Ising model on the flattened diamond lattice, with J₁, J₂, J₃, J₅ and h

The infinite flattened diamond lattice has sites (0,0,0), (1,1,1), repeated with periods (0,0,4), (2,0,2) and (0,2,2), with metric R² = 7x² + 7y² + z². Each site has a spin σ = ±1, and H = Σ J σᵢσⱼ − Σ h σᵢ, counting each pair once, with couplings labelled by symmetry class.

class | R² | example | pairs per site
1 | 15 | (0,0,0) to (1,1,1) | 2
2 | 16 | (0,0,0) to (0,0,4) | 1
3 | 23 | (0,0,0) to (−1,1,3) | 2
5 | 39 | (0,0,0) to (1,1,5) | 2

Bound the ground-state energy per site, E₀, for (J₁, J₂, J₃, J₅, h) = (−6, 3, 2, 4, 7), (6, −1, 1, −4, 1), (−10, −1, 8, 2, 2) and (6, −1, 4, −3, 31).

With spatial averages M = ⟨σ⟩ and C = ⟨σᵢσⱼ⟩, the energy per site is E = 2J₁C₁ + J₂C₂ + 2J₃C₃ + 2J₅C₅ − hM. An inequality that holds in every state of a small cluster can be averaged over all the cluster's symmetry images. That makes it a linear constraint on these moments in any configuration, periodic or not. Below, a, b, c, … are the values on a cluster's sites, in order, and brackets give the classes of their pairs. Each step adds a constraint that the last optimum violates, and minimizes E again. The steps were picked from a wider search, with the final certificate known.

For (−6, 3, 2, 4, 7), E = −7M − 12C₁ + 3C₂ + 4C₃ + 8C₅. Term by term, E ≥ −34 at the moments (M, C₁, C₂, C₃, C₅) = (1, 1, −1, −1, −1).
On the pair a (0,0,0), b (1,1,5) [in class 5], L₁ = ⟨(1−a)(1−b)⟩ = 1 − 2M + C₅ ≥ 0. It was −2 at the last optimum; now linear programming gives E ≥ −27 at (0, 1, −1, −1, −1).
On the tetrahedron a (2,0,2), b (1,1,1), c (0,0,0), d (1,−1,−1) [ab, bc, cd in class 1; da in 3], one of a = b, b = c, c = d, d ≠ a must fail. Their failure rates obey 3(1 − C₁)/2 + (1 + C₃)/2 ≥ 1, or L₂ = 2 − 3C₁ + C₃ ≥ 0. It was −2; now E ≥ −19 at (0, 1, −1, 1, −1).
On (0,0,0), (1,1,1), (0,0,4) [ab in 1; ac in 2; bc in 3], ⟨(a−b+c)²⟩ = 3 − 2C₁ + 2C₂ − 2C₃ ≥ 1, as the sum is odd, so L₃ = 1 − C₁ + C₂ − C₃ ≥ 0. It was −2, but (0, 1/2, −1, −1/2, −1) still reaches −19.
On (0,0,−4), (0,0,0), (1,1,1) [bc in 1; ab in 2; ac in 5], (a+b+c)² ≥ 1 gives L₄ = 1 + C₁ + C₂ + C₅ ≥ 0. It was −1/2; now E ≥ −89/5 at (0, 3/5, −3/5, −1/5, −1).
The certificate is E + 89/5 = (7/2)L₁ + (23/5)L₂ + (3/5)L₃ + (12/5)L₄ + (21/10)(1 + C₅), in which no term is negative. From above, a search of periodic cells suggests σ = −1 only where z ≡ 0, 1, 2, 3, 9 mod 10 (10-site cell). Per cell 4 of 20, 8 of 10, 12 of 20 and 20 of 20 pairs are antiparallel, which matches the optimum, so E₀ = −89/5.
Relative to the ordering energy (a uniformly random configuration’s energy minus this one’s), 89/5, the gap went 91%, 52%, 6.7%, 6.7%, 0, and dropping one constraint reopens it to 39% (L₁), 52% (L₂), 6.7% (L₃) or 6.7% (L₄). For general couplings the multipliers are h/2 on L₁, (J₂ + 4J₃ − 2J₁)/5 on L₂, (J₂ − 2J₁ − 6J₃)/5 on L₃, (2J₁ + 4J₂ + 6J₃)/5 on L₄ and (20J₅ − 4J₁ − 8J₂ − 12J₃ − 5h)/10 on (1 + C₅). Varying h alone, the proof holds for 0 ≤ h ≤ 56/5. Above 56/5 the structure is beaten by σ = −1 only where z ≡ 0, 1, 2, 3 mod 9 (18-site cell), with moments (1/9, 5/9, −7/9, −1/3, −7/9).

For (6, −1, 1, −4, 1), E = −M + 12C₁ − C₂ + 2C₃ − 8C₅. With L₁ to L₄, E ≥ −24 at (1, −1, 1, −1, 1).
On (0,0,0), (1,1,1) [in class 1], L₅ = ⟨(1−a)(1−b)⟩ = 1 − 2M + C₁ ≥ 0. It was −2; now E ≥ −23 at (0, −1, 1, −1, 1).
On the sites of L₄, (b+c−a)² ≥ 1 gives L₆ = 1 + C₁ − C₂ − C₅ ≥ 0. It was −2; now E ≥ −21 at (0, −1, −1, −1, 1).
On the sites of L₃, (a+b+c)² ≥ 1 gives L₇ = 1 + C₁ + C₂ + C₃ ≥ 0. It was −2; now E ≥ −17 at (0, −1, −1, 1, 1).
On the tetrahedron a (2,0,2), b (1,−1,−1), c (0,0,0), d (1,1,1) [bc, cd, da in 1; ab in 3], one of a = b, b ≠ c, c ≠ d, d ≠ a must fail. Their failure rates obey (1 − C₃)/2 + 3(1 + C₁)/2 ≥ 1, or L₈ = 2 + 3C₁ − C₃ ≥ 0. It was −2; now E ≥ −72/5 at (1/5, −3/5, −3/5, 1/5, 1).
The certificate is E + 72/5 = (1/2)L₅ + (43/10)L₆ + (33/10)L₇ + (13/10)L₈ + (37/10)(1 − C₅). Take σ = −1 only where z ≡ 0, 2 mod 5 (10-site cell). Per cell 16 of 20, 8 of 10, 8 of 20 and 0 of 20 pairs are antiparallel, which matches the optimum, so E₀ = −72/5.
Relative to the ordering energy, 72/5, the gap went 67%, 60%, 46%, 18%, 0, and dropping one constraint reopens it to 5.6% (L₅), 60% (L₆), 46% (L₇) or 18% (L₈). The simpler choice of σ = −1 only where x + y − z ≡ 0, 5 mod 6 (6-site cell) has moments (1/3, −1/3, −1/3, 0, 2/3), so the certificate's nonzero terms are L₆ = 1/3, L₇ = 1/3, L₈ = 1 and 1 − C₅ = 1/3, and it lies (43/10)·(1/3) + (33/10)·(1/3) + (13/10)·1 + (37/10)·(1/3) = 76/15 above the lower bound.

For (−10, −1, 8, 2, 2), E = −2M − 20C₁ − C₂ + 16C₃ + 4C₅. With L₁ to L₈, E ≥ −83/3 at (0, 1/3, 1, −1, −1).
On the sites of L₃, (b+c−a)² ≥ 1 gives L₉ = 1 − C₁ − C₂ + C₃ ≥ 0. It was −4/3; now E ≥ −79/3 at (0, 1/3, −1/3, −1, −1).
On the tetrahedron a (0,0,0), b (1,1,1), c (2,0,−2), d (1,−1,3) [ab in 1; bc, da in 3; cd in 5], one of a = b, b ≠ c, c ≠ d, d ≠ a must fail. Their failure rates obey (1 − C₁)/2 + 2(1 + C₃)/2 + (1 + C₅)/2 ≥ 1, or L₁₀ = 2 − C₁ + 2C₃ + C₅ ≥ 0. It was −4/3; now E ≥ −67/3 at (2/3, 1/3, −1/3, −1, 1/3).
On (0,0,0), (−1,1,3) [in class 3], L₁₁ = ⟨(1−a)(1−b)⟩ = 1 − 2M + C₃ ≥ 0. It was −4/3; now E ≥ −21 at (0, 1/3, −1/3, −1, 1/3).
The certificate is E + 21 = 5L₂ + L₉ + 4L₁₀ + L₁₁ + (1 + C₃). Take σ = −1 only where z ≡ 0, 1, 5 mod 6 (6-site cell). Per cell 4 of 12, 4 of 6, 12 of 12 and 4 of 12 pairs are antiparallel, which matches the optimum, so E₀ = −21.
Relative to the ordering energy, 21, the gap went 32%, 25%, 6.3%, 0, and dropping one constraint reopens it to 48% (L₂), 6.3% (L₉), 25% (L₁₀) or 6.3% (L₁₁). As M = −(1/2)L₁₁ + (1/2)(1 + C₃), any configuration within ε of E₀ has −(1/2)ε ≤ M ≤ (1/2)ε.

For (6, −1, 4, −3, 31), E = −31M + 12C₁ − C₂ + 8C₃ − 6C₅. With L₁ to L₁₁, E ≥ −68/3 at (1/3, −1/3, −1/3, −1/3, 1).
On a (0,0,0), b (1,1,1), c (2,0,2), d (0,0,4), e (1,1,5) [ab, bc, de in 1; ad, be in 2; bd, ce in 3; ac, cd in a further class 4, with R² = 32; ae in 5], ⟨(b+c+d+2e−a−1)²⟩ = 9 − 8M + 4C₁ + 2C₂ + 6C₃ − 4C₅ ≥ 1, so L₁₂ = 4 − 4M + 2C₁ + C₂ + 3C₃ − 2C₅ ≥ 0. It was −4/3; now E ≥ −43/2 at (1/2, 0, 0, 0, 1).
On (1,1,−3), (0,0,0), (2,0,2) [ab in 3; bc in 4; ac in 5], (a+b−c)² ≥ 1 gives 1 + C₃ − C₅ − C₄ ≥ 0. On a (0,0,0), b (1,1,1), c (2,0,2), d (1,−1,3), e (0,0,4) [ab, bc, cd, de in 1; ae in 2; ad, be in 3; ac, bd, ce in 4], ⟨(a+b+c+d+e−2)²⟩ = 9 − 20M + 8C₁ + 2C₂ + 4C₃ + 6C₄ ≥ 1, so 4 − 10M + 4C₁ + C₂ + 2C₃ + 3C₄ ≥ 0. Adding these two with weights 3 and 1 cancels C₄ and leaves L₁₃ = 7 − 10M + 4C₁ + C₂ + 5C₃ − 3C₅ ≥ 0. It was −1; now E ≥ −104/5 at (3/5, 1/5, 1/5, 1/5, 1).
The certificate is E + 104/5 = (15/2)L₅ + (17/10)L₆ + (9/2)L₁₁ + (7/10)L₁₃ + (11/5)(1 − C₅). Take σ = −1 only where z ≡ 0 mod 5 (10-site cell). Per cell 8 of 20, 4 of 10, 8 of 20 and 0 of 20 pairs are antiparallel, which matches the optimum, so E₀ = −104/5.
Relative to the ordering energy, 104/5, the gap went 9.0%, 3.4%, 0, and dropping one constraint reopens it to 29% (L₅), 8.2% (L₆), 8.8% (L₁₁) or 3.4% (L₁₃). For general couplings the multipliers are (h − 4J₃)/2 on L₅, (4J₁ − 8J₂ + 4J₃ − h)/10 on L₆, (h − 4J₁ − 2J₂)/2 on L₁₁, (4J₁ + 2J₂ + 4J₃ − h)/10 on L₁₃ and (J₂ + 2h − 8J₁ − 8J₃ − 10J₅)/5 on (1 − C₅). Varying h alone, the proof holds for 51/2 ≤ h ≤ 38. Above 38 the structure is beaten by σ = +1 everywhere, with moments (1, 1, 1, 1, 1).

The searches whose results were kept took 0.6 s.